Effective mass along ∇x from the ground state's density, in a hexagonal lattice with plane group p3m1

In the infinite continuum, H = −∇² + (∇²√ρ)/√ρ has ground state √ρ, where

ρ = 1 + 0.3 C₁
C₁ = sin x − sin y − sin(x − y)

The coordinates are the phases of the reciprocal basis vectors, in which ∇² = ∂x² + ∂x∂y + ∂y². For small k along ∇x the lowest band is φ|k|². Bound φ = m/m*, which is also a mean-field condensate's superfluid fraction at this density.

Bounds are rounded outwards (lower ones down, upper ones up). Percentages come from the printed numbers.

For periodic u, the state √ρ exp(iκ(x + u)) has energy κ²J, where J = ⟨ρ|∇(x + u)|²⟩ is a mean over the cell. The best u is exact to order κ², so φ = min J. Subdividing the cell proves 0.22 ≤ ρ ≤ 1.78, so φ ≥ 0.22. By Cauchy–Schwarz, any conserved current also gives a lower bound. A uniform one gives φ ≥ 1/⟨1/ρ⟩ ≥ 0.82. At fixed x, ρ averages to 1 + 0.3 sin x, so the best u(x) gives the harmonic mean of that, φ ≤ 0.954.

Any u has a residual r = ∇·ρ∇(x + u), and correcting it would lower J by exactly ⟨r (−∇·ρ∇)⁻¹ r⟩. Replacing ρ there by its extremes puts the minimum between J − R/0.22 and J − R/1.78, where R = ⟨r (−∇²)⁻¹ r⟩. These seven waves are needed, with −∇²f = tf:

wave | t | mean square
f₁ = cos x | 1 | 1/2
f₂ = cos y + cos(x − y) | 1 | 1
f₃ = sin x | 1 | 1/2
f₄ = sin y + sin(x − y) | 1 | 1
f₅ = sin(2x − y) + sin(x + y) | 3 | 1
f₆ = sin 2x | 4 | 1/2
f₇ = sin 2y + sin(2x − 2y) | 4 | 1

∇x·∇C₁ = f₁ − 0.5 f₂. So u = 0 has r = 0.3 f₁ − 0.15 f₂ and R = 0.3²×(1/2)/1 + 0.15²×1/1 ≈ 0.06750, giving 0.693 ≤ φ ≤ 0.963, which gains nothing from below. Next vary u in f₁ and f₂.

−∇·(C₁∇f₁) = (1/4) f₄ − (3/4) f₅ + f₆
−∇·(C₁∇f₂) = −(1/2) f₃ + (1/4) f₄ + (3/4) f₅ − f₇

With coefficients c₁ and c₂, J = 1 − 0.3 c₁ + 0.3 c₂ + 0.5 c₁² + c₂². Near its minimum, u = 0.3 f₁ − 0.15 f₂ has J ≈ 0.9325 and
r = −0.0225 f₃ − 0.01125 f₄ + 0.10125 f₅ − 0.09 f₆ − 0.045 f₇.
Then R ≈ 0.00532 (its largest parts being 64% from f₅, 19% from f₆ and 9.5% from f₇), so 0.908 ≤ φ ≤ 0.930. The best u has the symmetry of ∇x·∇ρ, and all such waves up to a cutoff give:

symmetrized waves in u | J ≤ | φ ≥ | φ ≤ | width/(1 − φ) | time
4 with t ≤ 1 | 0.933 | 0.909 | 0.930 | 28% | 1 ms
11 with t ≤ 4 | 0.9264 | 0.9239 | 0.9261 | 3.0% | 0.7 ms
30 with t ≤ 13 | 0.925624 | 0.925555 | 0.925616 | 0.082% | 0.8 ms
69 with t ≤ 36 | 0.92560028 | 0.92559931 | 0.92560016 | 0.0011% | 1 ms

So 1.08038010 ≤ m*/m ≤ 1.08038110. Second order in ρ − 1 gives 1 − 0.06750, which is provably too high, by about 9.3% of 1 − φ.

Changing the modulation gives:

ρ | second order | certified φ
1 + 0.15 C₁ | 0.9831 | [0.9827, 0.9828]